A one-dimensional complex ABCD with contact forces

The real line holds one particle A of mass 4 and charge −1, one particle B of mass 1 and charge 1, one particle C of mass 2 and charge 1 and one particle D of mass 2 and charge −1. H = Σpᵢ²/2mᵢ + Σgᵢⱼδ(xᵢ − xⱼ) over six pairs (ħ = 1), with the charges' products g(AB) = −1, g(AC) = −1, g(AD) = 1, g(BC) = 1, g(BD) = −1 and g(CD) = −1. Is ABCD stable, and where is the bottom E of its spectrum?

Decimal bounds, including those on the margin of stability, are rounded outwards (lower ones down, upper ones up). Percentages come from the printed bounds.

A pair of reduced mass μ has the cusp exp(−κ|x|), with κ = −μg: κ(AB) = 1 × 4/5 = 4/5, κ(AC) = 1 × 4/3 = 4/3, κ(AD) = −1 × 4/3 = −4/3, κ(BC) = −1 × 2/3 = −2/3, κ(BD) = 1 × 2/3 = 2/3 and κ(CD) = 1 × 1 = 1. So AB is bound at −½ × 4/5 × 1 = −2/5, AC is bound at −½ × 4/3 × 1 = −2/3, BD is bound at −½ × 2/3 × 1 = −1/3 and CD is bound at −½ × 1 × 1 = −1/2.

Hall–Post: the internal kinetic energy is the sum of the pairs' relative ones with weights (mᵢ + mⱼ)/9, and each weight divides that pair's energy. Dropping the AD and BC repulsion leaves E ≥ −(2/5)/(5/9) − (2/3)/(2/3) − (1/3)/(1/3) − (1/2)/(4/9) = −769/200 = −3.8450.

Barta: E is at least the least Hψ/ψ of any positive ψ. The product ψ of the six cusps cancels every δ, and decays in each gap at the rate a = Σκ of the pairs spanning it. With vᵢ = −∂ᵢ ln ψ/mᵢ, the twelve orderings up to reflection have
ordering | a | v | Hψ/ψ = −Σ½mv²
ABCD | 4/5, 0, 1/3 | −1/5, 4/5, −1/6, 1/6 | −41/90
ABDC | 4/5, 0, 5/3 | −1/5, 4/5, −5/6, 5/6 | −161/90
ACBD | 4/5, −1/5, 1/3 | −1/5, 1/2, −8/15, 1/6 | −1/2
ACDB | 4/5, −1/5, 4/5 | −1/5, 1/2, −1/2, 4/5 | −9/10
ADBC | 4/5, 19/5, 5/3 | −1/5, −3/2, 32/15, 5/6 | −53/10
ADCB | 4/5, 19/5, 4/5 | −1/5, −3/2, 3/2, 4/5 | −49/10
BACD | 4/5, 0, 1/3 | −4/5, 1/5, −1/6, 1/6 | −41/90
BADC | 4/5, 0, 5/3 | −4/5, 1/5, −5/6, 5/6 | −161/90
BCAD | 4/5, 19/5, 1/3 | −4/5, −3/2, 13/15, 1/6 | −41/10
BDAC | 4/5, −1/5, 5/3 | −4/5, 1/2, −7/15, 5/6 | −17/10
CABD | 5/3, −1/5, 1/3 | −5/6, 7/15, −8/15, 1/6 | −13/10
CBAD | 5/3, 19/5, 1/3 | −5/6, −32/15, 13/15, 1/6 | −9/2
The least value, in ADBC, proves E ≥ −53/10 = −5.3000. The rate between AC and BD is −1/5, so ψ is not normalizable and is no trial state.

The v need not be a gradient. Squaring ∂ᵢ + mᵢvᵢ proves E ≥ −max Σ½mv² whenever the separation speeds of two neighbours, before and after their exchange, add up to at least −2g: 2 for AB, 2 for AC, −2 for AD, −2 for BC, 2 for BD and 2 for CD. The optimum rounds to this, with v reversed and negated in mirror images.
ordering | v | Σ½mv²
ABCD | −0.48, 0.68, −0.25, 0.89 | 1.5466
ABDC | −0.56, 0.22, 0.08, 0.94 | 1.5414
ACBD | −0.51, 0.52, −0.55, 0.78 | 1.55025
ACDB | −0.59, 0.19, 0.44, 1.11 | 1.54195
ADBC | 0, −0.78, 1.36, 0.09 | 1.5413
ADCB | 0, −0.91, 0.84, 0.11 | 1.53975
BACD | −1.11, −0.27, 0.23, 0.85 | 1.53725
BADC | −0.98, 0.24, −0.69, 0.69 | 1.5476
BCAD | −0.26, −0.96, 0.54, 0 | 1.5386
BDAC | −0.86, 0.43, −0.41, 0.81 | 1.547
CABD | −0.93, 0.04, 0.1, 0.81 | 1.5292
CBAD | −0.18, −1.48, 0.46, 0 | 1.5508
In BDAC, for instance, BD has 1.29 + 0.71 = 2 with DBAC, DA has −0.84 − 0.93 = −1.77 with BADC and AC has 1.22 + 0.78 = 2 with BDCA. Hence E ≥ −1.5508.

For an upper bound, let the rate in a gap depend freely on the two groups that it separates: a = 1.5 for A–BCD, 0.91 for B–ACD, 1.6 for C–ABD, 1.1 for D–ABC, 0.95 for AB–CD, 0.69 for AC–BD and 3.2 for AD–BC.
ordering | probability | v | Σ½mv² | contacts Σga
ABCD | 0.0855 | −0.375, 0.55, −0.075, 0.55 | 0.7406 | −1.5 + 0.95 − 1.1 = −1.65
ABDC | 0.0588 | −0.375, 0.55, −0.325, 0.8 | 1.178 | −1.5 − 0.95 − 1.6 = −4.05
ACBD | 0.1178 | −0.375, 0.405, −0.41, 0.55 | 0.8318 | −1.5 + 0.69 − 1.1 = −1.91
ACDB | 0.1423 | −0.375, 0.405, −0.11, 0.91 | 0.8714 | −1.5 − 0.69 − 0.91 = −3.1
ADBC | 0.0175 | −0.375, −0.85, 1.6, 0.8 | 2.924 | 1.5 − 3.2 + 1.6 = −0.1
ADCB | 0.0307 | −0.375, −0.85, 1.145, 0.91 | 2.729 | 1.5 − 3.2 + 0.91 = −0.79
BACD | 0.1410 | −0.91, −0.01, −0.075, 0.55 | 0.7224 | −0.91 − 0.95 − 1.1 = −2.96
BADC | 0.0969 | −0.91, −0.01, −0.325, 0.8 | 1.160 | −0.91 + 0.95 − 1.6 = −1.56
BCAD | 0.0419 | −0.91, −1.145, 0.525, 0.55 | 2.579 | 0.91 − 3.2 + 1.1 = −1.19
BDAC | 0.1334 | −0.91, 0.11, −0.2275, 0.8 | 1.170 | −0.91 + 0.69 − 1.6 = −1.82
CABD | 0.1104 | −0.8, 0.2275, −0.41, 0.55 | 1.130 | −1.6 − 0.69 − 1.1 = −3.39
CBAD | 0.0238 | −0.8, −1.6, 0.525, 0.55 | 2.774 | 1.6 − 3.2 + 1.1 = −0.5
The unrounded entries give E ≤ −1.1603, and sums of 3, 8 and 24 such functions give −1.1917, −1.2169 and −1.2344 (0.98 s).

Against E ≤ −1.2344, relative gaps are 211% for Hall–Post, 329% for Barta and 25% for the unrounded v, whose bound is −1.5427 (30 ms). Dropping the AD repulsion lowers that to −1.848. Dropping the BC repulsion lowers that to −1.968. Uncertified, the optimum's multipliers (and the trial state) give probability 0.091 (0.143) to BACD, 0.093 (0.135) to ACDB and 0.136 (0.120) to BDAC, the trial state's three likeliest orderings, while ⟨δ⟩ is 0.67 (0.62) for AB, 1.11 (1.09) for AC, under 0.01 (0.28) for AD, 0.20 (0.30) for BC, 0.64 (0.59) for BD and 0.87 (0.74) for CD.

The same bound on the fragments gives thresholds of at least −1.0943 for B + ACD, −1 for AC + BD, −9/10 for AB + CD, at least −0.8316 for D + ABC, at least −0.7840 for C + ABD, at least −0.7006 for A + BCD and 0 for AD + BC. So ABCD is stable, by at least 0.1401, or about 11% of |E|.